Positive operators on two qubits: is AB + BA ≥ 0?

X, Y, Z are Pauli matrices, and a string is a product of them. Show that A and B are nonnegative, and decide whether AB + BA ≥ 0, as it would be for numbers.
  (a) A = 7 + X₁Z₂ + Z₁Z₂ − 4Y₁Y₂; B = 5 + 4Z₂ − Y₁Y₂
  (b) A = 6 − X₁Z₂ − 2Z₁Z₂ + 3Y₁Y₂; B = 5 + 4Z₂ − 2Y₁Y₂
  (c) A = 5 + X₁Z₂ − Z₁Z₂ + 3Y₁Y₂; B = 4 + 3Z₂ − Y₁Y₂
  (d) A = 6 − X₁Z₂ − Z₁Z₂ − 4Y₁Y₂; B = 2 + Z₂ − Y₁Y₂

Bounds are rounded outwards (lower ones down, upper ones up).

(a) A sum Σ aP of mutually anticommuting strings squares to Σ a², so it is at least −√(Σ a²). Splitting the terms into such groups,
  X₁Z₂ + Z₁Z₂ ≥ −√(1 + 1) = −√2
  −4Y₁Y₂ ≥ −4
and A ≥ 3 − √2 ≥ 1.58. Likewise
  4Z₂ − Y₁Y₂ ≥ −√(16 + 1) = −√17
and B ≥ 5 − √17 ≥ 0.87. If A and B commuted, that would settle it. But AB − BA = −32iY₁X₂.

Anticommuting pairs drop out of the symmetric product: AB + BA = 78 + 8X₁ − 2Z₁X₂ + 10X₁Z₂ + 8Z₁ + 2X₁X₂ + 10Z₁Z₂ − 54Y₁Y₂ + 56Z₂. The question is whether M = AB + BA = 78 + 2H is nonnegative, where H = 4X₁ − Z₁X₂ + 5X₁Z₂ + 4Z₁ + X₁X₂ + 5Z₁Z₂ − 27Y₁Y₂ + 28Z₂.

Take the state (unnormalized, with Z = 1 on ↑):
  |↑↑⟩ − 4|↑↓⟩ − 2|↓↑⟩ − 2|↓↓⟩ on sites 1 and 2, with ⟨X₁⟩ = ⟨X₁X₂⟩ = 12/25, ⟨Z₁⟩ = 9/25, ⟨Z₂⟩ = ⟨Z₁Z₂⟩ = −3/5, ⟨X₁Z₂⟩ = −4/5, ⟨Y₁Y₂⟩ = 4/5, ⟨Z₁X₂⟩ = −16/25
This gives ⟨H⟩ = 4·(12/25) + 16/25 + 5·(−4/5) + 4·(9/25) + 12/25 + 5·(−3/5) − 27·(4/5) + 28·(−3/5) = −40.92. Then ⟨M⟩ = 78 + 2·(−40.92) = −3.84, so the inequality is false. M's least eigenvalue (uncertified) is about −4.079.

(b) Grouping the terms,
  −X₁Z₂ − 2Z₁Z₂ ≥ −√(1 + 4) = −√5
  3Y₁Y₂ ≥ −3
and A ≥ 3 − √5 ≥ 0.76. Likewise
  4Z₂ − 2Y₁Y₂ ≥ −√(16 + 4) = −2√5
and B ≥ 5 − 2√5 ≥ 0.52. But AB − BA = 24iY₁X₂.

Now AB + BA = 48 − 8X₁ + 4Z₁X₂ − 10X₁Z₂ − 16Z₁ − 8X₁X₂ − 20Z₁Z₂ + 6Y₁Y₂ + 48Z₂. The question is whether M = AB + BA = 48 + 2H is nonnegative, where H = −4X₁ + 2Z₁X₂ − 5X₁Z₂ − 8Z₁ − 4X₁X₂ − 10Z₁Z₂ + 3Y₁Y₂ + 24Z₂.

Take the state:
  |↑↑⟩ − |↑↓⟩ + 4|↓↓⟩ on sites 1 and 2, with ⟨X₁⟩ = ⟨Y₁Y₂⟩ = −4/9, ⟨Z₁⟩ = −7/9, ⟨Z₂⟩ = −8/9, ⟨X₁X₂⟩ = ⟨X₁Z₂⟩ = 4/9, ⟨Z₁X₂⟩ = −1/9, ⟨Z₁Z₂⟩ = 8/9
This gives ⟨H⟩ = −4·(−4/9) + 2·(−1/9) − 5·(4/9) − 8·(−7/9) − 4·(4/9) − 10·(8/9) + 3·(−4/9) + 24·(−8/9) = −250/9 ≤ −27.7777. Then ⟨M⟩ = 48 + 2·(−250/9) = −68/9 ≤ −7.5555, so the inequality is false. M's least eigenvalue is about −7.977.

(c) Grouping the terms,
  X₁Z₂ − Z₁Z₂ ≥ −√(1 + 1) = −√2
  3Y₁Y₂ ≥ −3
and A ≥ 2 − √2 ≥ 0.58. Likewise
  3Z₂ − Y₁Y₂ ≥ −√(9 + 1) = −√10
and B ≥ 4 − √10 ≥ 0.83. But AB − BA = 18iY₁X₂.

Now AB + BA = 34 + 6X₁ − 2Z₁X₂ + 8X₁Z₂ − 6Z₁ − 2X₁X₂ − 8Z₁Z₂ + 14Y₁Y₂ + 30Z₂. The question is whether M = AB + BA = 34 + 2H is nonnegative, where H = 3X₁ − Z₁X₂ + 4X₁Z₂ − 3Z₁ − X₁X₂ − 4Z₁Z₂ + 7Y₁Y₂ + 15Z₂.

Take the state:
  2|↑↑⟩ + 2|↑↓⟩ − |↓↑⟩ + 6|↓↓⟩ on sites 1 and 2, with ⟨X₁⟩ = ⟨X₁X₂⟩ = ⟨Z₁X₂⟩ = 4/9, ⟨Z₁⟩ = −29/45, ⟨Z₂⟩ = −7/9, ⟨X₁Z₂⟩ = ⟨Y₁Y₂⟩ = −28/45, ⟨Z₁Z₂⟩ = 7/9
This gives ⟨H⟩ = 3·(4/9) − 4/9 + 4·(−28/45) − 3·(−29/45) − 4/9 − 4·(7/9) + 7·(−28/45) + 15·(−7/9) = −866/45 ≤ −19.2444. Then ⟨M⟩ = 34 + 2·(−866/45) = −202/45 ≤ −4.4888, so the inequality is false. M's least eigenvalue is about −4.628.

(d) Grouping the terms,
  −X₁Z₂ − Z₁Z₂ ≥ −√(1 + 1) = −√2
  −4Y₁Y₂ ≥ −4
and A ≥ 2 − √2 ≥ 0.58. Likewise
  Z₂ − Y₁Y₂ ≥ −√(1 + 1) = −√2
and B ≥ 2 − √2 ≥ 0.58. But AB − BA = −8iY₁X₂.

Now AB + BA = 32 − 2X₁ + 2Z₁X₂ − 4X₁Z₂ − 2Z₁ − 2X₁X₂ − 4Z₁Z₂ − 28Y₁Y₂ + 12Z₂. The question is whether M = AB + BA = 32 + 2H is nonnegative, where H = −X₁ + Z₁X₂ − 2X₁Z₂ − Z₁ − X₁X₂ − 2Z₁Z₂ − 14Y₁Y₂ + 6Z₂.

Take the state:
  5|↑↑⟩ + 3|↑↓⟩ + 2|↓↑⟩ − 7|↓↓⟩ on sites 1 and 2, with ⟨X₁⟩ = −22/87, ⟨Z₁⟩ = −19/87, ⟨Z₂⟩ = −1/3, ⟨X₁X₂⟩ = −2/3, ⟨X₁Z₂⟩ = 62/87, ⟨Y₁Y₂⟩ = 82/87, ⟨Z₁X₂⟩ = 2/3, ⟨Z₁Z₂⟩ = 61/87
This gives ⟨H⟩ = 22/87 + 2/3 − 2·(62/87) + 19/87 + 2/3 − 2·(61/87) − 14·(82/87) + 6·(−1/3) = −1411/87 ≤ −16.2183. Then ⟨M⟩ = 32 + 2·(−1411/87) = −38/87 ≤ −0.4367, so the inequality is false. M's least eigenvalue is about −0.447.